Conserved strings in an Ising model with transverse fields on some sites on a triangle with a tail

Each site has a spin ½ with Pauli matrices X, Y, Z, and a string is a product of these. Find the lowest eigenvalue E₀, and the next, of
  (a) H = −4Z₁Z₂ − Z₁Z₃ − Z₂Z₃ − Z₃Z₄ − X₁
  (b) H = −2Z₁Z₂ − Z₁Z₃ − Z₂Z₃ − 2Z₃Z₄ − 4X₃
  (c) H = Z₁Z₂ + 3Z₁Z₃ + 3Z₂Z₃ + 3Z₃Z₄ − 2X₃

Lower bounds are rounded down. Percentages come from the rounded numbers as printed.

(a) A sum Σ aP of mutually anticommuting strings squares to Σ a², so it is at least −√(Σ a²). Splitting the terms into such groups,
  −X₁ − 4Z₁Z₂ ≥ −√(1 + 16) = −√17
  −Z₁Z₃ − Z₂Z₃ − Z₃Z₄ ≥ −3 (term by term)
and E₀ ≥ −3 − √17 ≥ −7.1232.

The independent strings q₁ = Z₂Z₃ and q₂ = Z₃Z₄ commute with each other and with every term, so each can be set to ±1. Since Z₁Z₃ = q₁·Z₁Z₂, Z₂Z₃ = q₁, Z₃Z₄ = q₂,
  H = −q₁ − q₂ + (−4 − q₁)Z₁Z₂ − X₁.
Here Z₁Z₂ and X₁ anticommute. In a sector their sum is traceless, and gives a square root with either sign.

Each row is a sector. Its lowest level is the constant, if any, minus the length of each vector of coefficients.
q₁ q₂ | constant | coefficients of Z₁Z₂, X₁ | lowest level
+ + | −2 | (−5, −1) | −2 − √26 ≈ −7.099
+ − | 0 | (−5, −1) | −√26 ≈ −5.099
− + | 0 | (−3, −1) | −√10 ≈ −3.162
− − | 2 | (−3, −1) | 2 − √10 ≈ −1.162

Each choice of the q's and of the roots' signs holds two states. So E₀ = −2 − √26 ≈ −7.0990, with two states. The next level is −√26, and the gap is 2. The first bound was 0.34% too low.

(b) Grouping the terms,
  −4X₃ − 2Z₃Z₄ ≥ −√(16 + 4) = −2√5
  −2Z₁Z₂ − Z₁Z₃ − Z₂Z₃ ≥ −4 (term by term)
and E₀ ≥ −4 − 2√5 ≥ −8.4722.

The independent strings q₁ = Z₁Z₂ and q₂ = Z₁Z₄ commute with each other and with every term, so each can be set to ±1. Since Z₂Z₃ = q₁·Z₁Z₃, Z₃Z₄ = q₂·Z₁Z₃, Z₁Z₂ = q₁,
  H = −2q₁ + (−1 − q₁ − 2q₂)Z₁Z₃ − 4X₃.
Here Z₁Z₃ and X₃ anticommute. In a sector their sum is traceless, and gives a square root with either sign.

q₁ q₂ | constant | coefficients of Z₁Z₃, X₃ | lowest level
+ + | −2 | (−4, −4) | −2 − 4√2 ≈ −7.657
+ − | −2 | (0, −4) | −6
− + | 2 | (−2, −4) | 2 − 2√5 ≈ −2.472
− − | 2 | (2, −4) | 2 − 2√5 ≈ −2.472

Each choice of the q's and of the roots' signs holds two states. So E₀ = −2 − 4√2 ≈ −7.6569, with two states. The next level is −6, and the gap is −4 + 4√2 ≈ 1.6569. The first bound was 11% too low.

(c) Grouping the terms,
  −2X₃ + 3Z₁Z₃ ≥ −√(4 + 9) = −√13
  Z₁Z₂ + 3Z₂Z₃ + 3Z₃Z₄ ≥ −7 (term by term)
and E₀ ≥ −7 − √13 ≥ −10.6056.

As before,
  H = q₁ + (3 + 3q₁ + 3q₂)Z₁Z₃ − 2X₃.

q₁ q₂ | constant | coefficients of Z₁Z₃, X₃ | lowest level
+ + | 1 | (9, −2) | 1 − √85 ≈ −8.220
+ − | 1 | (3, −2) | 1 − √13 ≈ −2.606
− + | −1 | (3, −2) | −1 − √13 ≈ −4.606
− − | −1 | (−3, −2) | −1 − √13 ≈ −4.606

Each choice of the q's and of the roots' signs holds two states. So E₀ = 1 − √85 ≈ −8.2195, with two states. The next level is −1 − √13, and the gap is −2 − √13 + √85 ≈ 3.6140. The first bound was 29% too low.